Moment hierarchy for a Kitaev–Heisenberg–Γ-type model on a planar tiling (3.8²; 6.8²), K = (−1, −1, −1), J = 1, Γ = 0.2

Spins 1/2 with Pauli matrices σ = (X, Y, Z) sit on an infinite planar tiling with the polygons (3.8²; 6.8²) around its vertices. Its 2D cell has twelve sites (A1 to A6, B1 to B6), and B4(1,0) is B4 shifted by (1,0) cells. Each cell's 18 bonds form three symmetry classes:
class 1, K₁ = −1: x-bonds A1–A5, A3–A4; y-bonds A1–A6, A2–A3; z-bonds A2–A4, A5–A6 (making triangles)
class 2, K₂ = −1: x-bonds B1–B4(1,0), B3–B5(−1,0); y-bonds B1–B2, B3–B6; z-bonds B2–B5(0,−1), B4–B6(0,−1) (making hexagons)
class 3, K₃ = −1: x-bonds A2–B2, A6–B6; y-bonds A4–B4, A5–B5; z-bonds A1–B1, A3–B3 (making dimers)
H = Σ K σᵞᵢσᵞⱼ + J Σ σᵢ·σⱼ + Γ Σ (σᵅᵢσᵝⱼ + σᵝᵢσᵅⱼ) counts each bond once, with J = 1 and Γ = 0.2. Here γ is the bond's own axis, and α and β are the other two. Bound the ground-state energy per site, e.

Bounds and proved ranges are rounded outwards (lower ends down, upper ends up). Gaps and percentages come from the printed numbers.

Let k₁, k₂, k₃ be the means of ⟨σᵞσᵞ⟩ over each class, c₁, c₂, c₃ those of ⟨σ·σ⟩ over each class and g₁, g₂, g₃ those of ⟨σᵅσᵝ + σᵝσᵅ⟩ over each class. Then e = −0.5 k₁ − 0.5 k₂ − 0.5 k₃ + 0.5 c₁ + 0.5 c₂ + 0.5 c₃ + 0.1 g₁ + 0.1 g₂ + 0.1 g₃. A symmetry that permutes the bonds' axes permutes X, Y and Z with them, by a rotation that includes time reversal if the permutation is odd. One bond is diagonal in Bell states, with levels −2, 2, −0.4, 0.4. Term by term, e ≥ −(3/2) × 2 = −3.0000.

Any state bounds e from above. These repeat a unit along the given cell vectors, perhaps with commuting or disjoint gates on top, so that interval arithmetic can evaluate them on the infinite lattice.
optimized unit | repeated by | e ≤
24 unentangled spins | (1,0) (1,−2) | −1.0692
24 spins with 36 commuting gates exp(−iθSᶻSᶻ), one a bond, in local axes | (1,0) (1,−2) | −1.2690
one 12-site cluster | (1,0) (0,1) | −1.2686
two 12-site clusters joined by three 4-site and one 3-site gate | (1,0) (1,−2) | −1.3836

The matrix ⟨P†Q⟩ over any list of operators is positive semidefinite in every state. A ground state averaged over symmetries keeps its energy, so entries can be equated under translations and 12 point operations, and many vanish or coincide by spin symmetries and time reversal. Optimizing over the remaining entries, or moments, is a semidefinite program, whose dual certificate is verified in interval arithmetic. Lists are centred on A1 and B1, with 1 included, and reach is the sum of an operator's sites' distances from the centre, in bonds. For example, with A1, A5, A6, B1 as sites 0 to 3, the matrix's real part includes
P \ Q | X₀ | X₁ | X₂ | iZ₀Y₃ | iZ₀Z₁
X₀ | 1 | k₁ | ⟨X₀X₂⟩ | ⟨Y₀Y₃⟩ | ⟨Y₀Z₁⟩
X₁ | k₁ | 1 | ⟨X₀X₂⟩ | 0 | ⟨Z₀Y₁⟩
X₂ | ⟨X₀X₂⟩ | ⟨X₀X₂⟩ | 1 | 0 | 0
iZ₀Y₃ | ⟨Y₀Y₃⟩ | 0 | 0 | 1 | ⟨Z₁Y₃⟩
iZ₀Z₁ | ⟨Y₀Z₁⟩ | ⟨Z₀Y₁⟩ | 0 | ⟨Z₁Y₃⟩ | 1

rung | operators added (how many at each centre) | moments | e ≥ | relative gap to −1.3836 | seconds
1 | X, Y, Z to reach 1 (12+12); H's own bond strings to reach 1 (15+15) | 41 | −1.6452 | 19% | <0.1
2 | X, Y, Z to reach 2 (24+30); H's own bond strings to reach 2 (20+15) | 157 | −1.6290 | 18% | <0.1
3 | other Pauli strings on bonds to reach 2 (16+12) | 185 | −1.5736 | 14% | 0.1
4 | products of spins two steps apart to reach 3 (72+81) | 1172 | −1.5397 | 11% | 0.9
5 | three-spin products to reach 2 (81+81) | 1172 | −1.5268 | 10% | 2
6 | H's own bond strings to reach 4 (40+50); other Pauli strings on bonds to reach 4 (32+40) | 3923 | −1.4888 | 7.6% | 16
Three-spin products live on connected triples.

Starting from rung 5's −1.5268, each group of operators is either dropped or extended by one shell, and the extensions' gains were used to choose rung 6:
operators | e ≥ if dropped | next reach (how many) | moments | e ≥ if extended
X, Y, Z | −1.5300 | not run | – | –
H's own bond strings | −1.5280 | 3 (40+45) | 2352 | −1.5100
other Pauli strings on bonds | −1.5278 | 3 (32+36) | 2085 | −1.5031
products of spins two steps apart | −1.5537 | not run | – | –
three-spin products | −1.5397 | not run | – | –
Dropping products of spins two steps apart costs most, 0.0269 or 19% of that rung's gap. Of the extensions that were run, that of other Pauli strings on bonds gains most, 0.0237 or 17% of that rung's gap. Adding other Pauli strings on bonds gained 0.0554 at first, but only 0.001 of that is lost by dropping them now.

Rung 6 raises the −3.0000 found by hand to −1.4888, with a separate certificate that isn't printed. So −1.4888 ≤ e ≤ −1.3836, which is 0.3144 to 0.4196 below the unentangled state's −1.0692. Diagonalizing 12 sites with periods (1,0) (0,1) gives an uncertified −1.3820, which the upper bound rules out for the infinite lattice. Minimizing and maximizing a mean under rung 5 and e ≤ −1.3836 bounds it too.
symmetry-averaged mean | rung 6, uncertified | best trial state | proved range
k₁ | 0.008 | 0.067 | −0.450 to 0.437
k₂ | −0.384 | −0.406 | −0.639 to 0.285
k₃ | −0.609 | −0.542 | not run
c₁ | −0.694 | −0.592 | not run
c₂ | −1.336 | −1.290 | not run
c₃ | −1.855 | −1.660 | not run
g₁ | −0.190 | −0.204 | not run
g₂ | −0.126 | −0.192 | not run
g₃ | −0.069 | −0.131 | −0.590 to 0.376

At other values of Γ, rung 5 and a state with commuting gates, its repeating unit and angles chosen afresh for each row, give these bounds, beside some of the rung's uncertified means:
Γ | e ≥ | e ≤ | relative gap | g₁ | g₂ | g₃
−0.4 | −1.5777 | −1.3419 | 18% | 0.38 | 0.21 | 0.10
−0.2 | −1.5264 | −1.2780 | 19% | 0.17 | 0.12 | 0.05
0 | −1.5094 | −1.2548 | 20% | 0.00 | 0.00 | 0.00
0.4 | −1.5801 | −1.4314 | 10% | −0.33 | −0.23 | −0.15
0.6 | −1.6665 | −1.5559 | 7.1% | −0.46 | −0.31 | −0.25
1 | −1.9283 | −1.8693 | 3.2% | −0.62 | −0.47 | −0.55